Bounds on the charge gap of o-xylylene in the Pariser–Parr–Pople model

The molecule is C₈H₈, with the SMILES C=C1C=CC=CC1=C. Its eight carbons, numbered in that order, have one π orbital each, and the eight bonds are 1–2–…–8 and 2–7. The Hamiltonian is H = −Σ tᵢⱼhᵢⱼ + U Σ nᵢ↑nᵢ↓ + Σ Vᵢⱼ(nᵢ − 1)(nⱼ − 1), where hᵢⱼ = Σσ (c†ᵢσ cⱼσ + h.c.) hops along a bond. The hopping tᵢⱼ is 2.2 eV on 2–3, 2–7, 4–5 and 6–7, and 2.6 eV on the other bonds, with U = 11.26 eV. The geometry is idealized as flat, with bonds of 1.4 Å, regular rings and radial bonds from the rings. The last sum has each pair of atoms once. At r Å apart, Vᵢⱼ is Ohno's form U/√(1 + (Ur/14.4)²) rounded to 0.01 eV, which at the shortest distances gives 7.59 eV at 1.40 Å, 5.25 eV at 2.425 Å and 4.68 eV at 2.80 Å.

E(N) is the lowest energy of this finite lattice model with N π electrons and any spin. We bound Δ = E(9) + E(7) − 2E(8), the model's ionization energy less its electron affinity.

Bounds are rounded outwards (lower ones down, upper ones up). Differences and percentages come from the printed numbers.

The Hückel levels are ±5.1744, ±3.1443, ±2.9744 and ±0.9443 eV, so eight free electrons close a shell below a gap of 1.8886 eV. Atom by atom, the frontier orbitals are (0.52, 0.19, −0.34, −0.28, 0.28, 0.34, −0.19, −0.52) at −0.9443 eV and (0.52, −0.19, −0.34, 0.28, 0.28, −0.34, −0.19, 0.52) at 0.9443 eV. The interaction alone is least for occupations such as 11111110, 11111111 and 21111111, with 7, 8 and 9 electrons. The graph is bipartite, so particle–hole symmetry gives E(9) = E(7) + 11.26 eV.

energy | N = 7 | N = 8 | N = 9 | second difference
free electrons | −23.5305 | −24.4748 | −23.5305 | 1.8886
least interaction energy | 0 | 0 | 11.26 | 11.26
best determinant found (upper bounds) | −18.311 | −16.380 | −7.051 | 7.398
Lanczos vector (upper bounds) | −19.199 | −17.645 | −7.939 | 8.152

The Lanczos vectors have spins 1/2, 0 and 1/2. To prove Δ > 0, lower bounds on E(7) and E(9) must add up to more than 2×(−17.645) = −35.290 eV. For each N we minimize ⟨H⟩ over moments for which ⟨A†B⟩ is a positive semidefinite matrix and ⟨A†(Σnᵢ − N)⟩ = 0, averaging over the symmetry (1↔8, 2↔7, 3↔6, 4↔5), and verify the dual solution in interval arithmetic. For N = 7 and 9 every multiplet has a member with total Sᶻ = ½, so that is fixed too. Rung 0 draws A and B from 1, cᵢσ, nᵢ, nᵢ↑nᵢ↓, cᵢ↑cᵢ↓ and the spins Sᵢ, and each later rung adds a family, all together with adjoints, spin-rotated images and i ↔ j.

rung | added | most moments | seconds | E(7) ≥ | E(8) ≥ | E(9) ≥ | Δ ≥ | Δ ≤
0 | – | 208 | 0.4 | −24.894 | −24.475 | −13.634 | −3.238 | 21.812
1 | nᵢ↓cᵢ↑ on the 8 atoms | 296 | 0.5 | −22.477 | −20.644 | −11.217 | 1.596 | 14.150
2 | c†c and cc on all 28 pairs (the D, Q and G conditions) | 1796 | 42 | −19.445 | −17.827 | −8.185 | 7.660 | 8.516
3 | Sᶻᵢcⱼ↑ + S⁻ᵢcⱼ↓ on the 8 bonds | 2000 | 44 | −19.444 | −17.824 | −8.184 | 7.662 | 8.510
4 | nᵢcⱼ↑ on the 8 bonds | 2378 | 57 | −19.431 | −17.803 | −8.171 | 7.688 | 8.468
5 | c†ⱼ↓cᵢ↑cᵢ↓ on the 8 bonds | 2890 | 79 | −19.412 | −17.791 | −8.152 | 7.726 | 8.444
6 | Sᶻᵢcₖ↑ + S⁻ᵢcₖ↓ on the 10 pairs i, k two bonds apart | 3780 | 146 | −19.397 | −17.778 | −8.137 | 7.756 | 8.418

Rung 1 is the first to prove Δ > 0. By the last, eight electrons are favoured over both 7 and 9 for every chemical potential between −17.645 + 19.397 = 1.752 and −8.137 + 17.645 = 9.508 eV. From rung 2 on, the interaction provably widens the free gap of 1.8886 eV. Rung 2 shows that the determinants' 7.398 eV is too low. The last brackets on the three energies are 0.198, 0.133 and 0.198 eV wide, which makes that on Δ 0.662 eV wide, or 8.1% of the trial states' |Δ|.

Rung 5 gives these bounds when it is told less about the sector.

rung 5 with | E(7) ≥ | E(8) ≥ | E(9) ≥ | Δ ≥ | Δ ≤
no condition on Sᶻ | −19.539 | −17.791 | −8.279 | 7.472 | 8.444
only ⟨Σnᵢ⟩ = N | −19.541 | −17.792 | −8.281 | 7.468 | 8.446

These are some of the last rung's uncertified moments, with the symmetry-averaged trial states' in brackets.

moment | N = 7 | N = 8 | N = 9
⟨n₁⟩ | 0.743 (0.738) | 1.000 (1.000) | 1.257 (1.262)
⟨n₂⟩ | 0.993 (0.998) | 1.000 (1.000) | 1.007 (1.002)
⟨n₃⟩ | 0.885 (0.886) | 1.000 (1.000) | 1.115 (1.114)
⟨n₄⟩ | 0.879 (0.878) | 1.000 (1.000) | 1.121 (1.122)
Σ⟨nᵢ↑nᵢ↓⟩ | 1.093 (1.160) | 1.421 (1.452) | 2.093 (2.160)